The order of 2 forms of AlHS, by two-sided energy bounds

A. HSAl lies in the yz plane, with z pointing from S to Al and H on the +y side. It has S–H = 1.36 Å, S–Al = 2.27 Å and ∠HSAl = 90°. Its state is the lowest ¹A′ in Cs, from 9a′² 10a′² 11a′² 3a″² 12a′².
B. HAlS is linear, in the order H–Al–S along z. It has Al–H = 1.57 Å and Al–S = 2.01 Å. Its state is the lowest ¹A₁ in C₂v, from 7σ² 8σ² 9σ² 3π⁴.

At each geometry Ĥ is the Coulomb Hamiltonian of 10 electrons (20 more are frozen) in 9 orbitals: the highest occupied orbitals of restricted Hartree–Fock in cc-pVTZ, and the virtual combinations that complete the STO-3G space by largest overlap. Its rounded integrals define a finite-basis problem, not the continuum one. Bound the energy differences, in mEh, from k Lanczos steps on each Hartree–Fock (HF) determinant. Bounds are rounded outwards. Widths are taken from the printed bounds; other table entries, intermediate steps and diagnostics use unrounded values.

As exceptions, Ritz differences, bounds on differences and percentages based on them come from bounds that are already rounded. The percentage after “at least” is rounded down.

Count each spectrum from its own HF energy (−640.084 Eh for A), so that the first Lanczos element is a₁ = 0. Later diagonal elements are a_k, and off-diagonal ones b_k. β is the second level rounded down, proved by an untimed Cholesky factorization of the whole matrix with its lowest state lifted. Percentages are the largest uncertified weights of excitations.
form | HF energy | states | second level | β | largest part of b₁² | b₁ | a₂ | b₂
A | 0 | 2744 | 92% 12a′ → 13a′ | 266 | 9.0% 10a′² → 15a′² | 225.46 | 1306.90 | 529.04
B | 9.13964 | 1436 | 91% 3π → 4π | 260 | 16% 9σ 3π → 10σ 4π | 240.66 | 1374.06 | 623.79

The lowest Ritz value U is an upper bound, and Temple's U − σ²/(β − U) a lower one. Lehmann's, the best from the same moments, is the lowest level after adding the diagonal element that makes β an eigenvalue. Take k = 2. For A, U = 1306.90/2 − √(1306.90²/4 + 225.46²) ≈ −37.80, with the residual σ = 529.04×37.80/√(225.46² + 37.80²) = 87.48, so Temple gives −37.80 − 87.48²/303.80 ≈ −63.0. Lehmann's extra element is 266 + 529.04²/(1306.90 − 266 + 225.46²/266) = 493.2, which gives −59.2. For B, U = 1374.06/2 − √(1374.06²/4 + 240.66²) ≈ −40.93, with the residual σ = 623.79×40.93/√(240.66² + 40.93²) = 104.59, so Temple gives −40.93 − 104.59²/300.93 ≈ −77.3. Lehmann's extra element is 260 + 623.79²/(1374.06 − 260 + 240.66²/260) = 551.1, which gives −70.8.

To enclose the difference between B and A (uncertified, 4.013), start from that of the HF energies, add a bound on the first one's correlation energy, and subtract the opposite bound on the second's. The correlation energies shown use Lehmann's bound:
k | ms | correlation, A | correlation, B | Ritz difference (no bound) | Temple | Lehmann | width/difference
1 | 10 | [−191.2, 0] | [−222.8, 0] | 9.1 | [−213.7, 200.4] | [−213.7, 200.4] | 100
2 | 21 | [−59.2, −37.8] | [−70.8, −40.9] | 6.0 | [−30.4, 31.3] | [−23.9, 27.5] | 13
3 | 32 | [−46.8, −42.0] | [−53.8, −46.0] | 5.14 | [−6.1, 11.9] | [−2.7, 10.0] | 3.2
4 | 43 | [−44.5, −42.9] | [−50.2, −47.4] | 4.64 | [−0.3, 7.2] | [1.8, 6.3] | 1.1
6 | 64 | [−43.54, −43.32] | [−48.83, −48.22] | 4.24 | [2.58, 4.62] | [3.62, 4.46] | 0.21
8 | 83 | [−43.402, −43.368] | [−48.61, −48.44] | 4.07 | [3.577, 4.138] | [3.897, 4.102] | 0.051
10 | 100 | [−43.387, −43.379] | [−48.530, −48.496] | 4.02 | [3.944, 4.045] | [3.988, 4.031] | 0.011
12 | 130 | [−43.385, −43.382] | [−48.513, −48.505] | 4.02 | [3.996, 4.022] | [4.008, 4.020] | 0.0030

Against the uncertified −43.38 and −48.51, the printed upper bounds at k = 4 are off by 0.48 and 1.11, which cancel to 0.63 in their difference. In the enclosure they add, along with Lehmann's 1.12 and 1.69, to 4.4 before its own rounding. The first row to prove that B lies above A is k = 4. Correlation within this space lowers the difference by at least 56%.

form | largest weights (uncertified) | correlation, k = 12 | above A | kJ/mol | CCSD(T), kJ/mol
A | 96% RHF | [−43.385, −43.382] | 0 | 0 | 0
B | 95% RHF | [−48.513, −48.505] | [4.008, 4.020] | [10.52, 10.56] | 19.9

No other symmetry of the same spin in this space falls below these bounds. The last column, uncertified, correlates the valence electrons in all of cc-pVTZ. It puts B 89% above the middle of its interval, an effect of the small space that the bounds do not cover.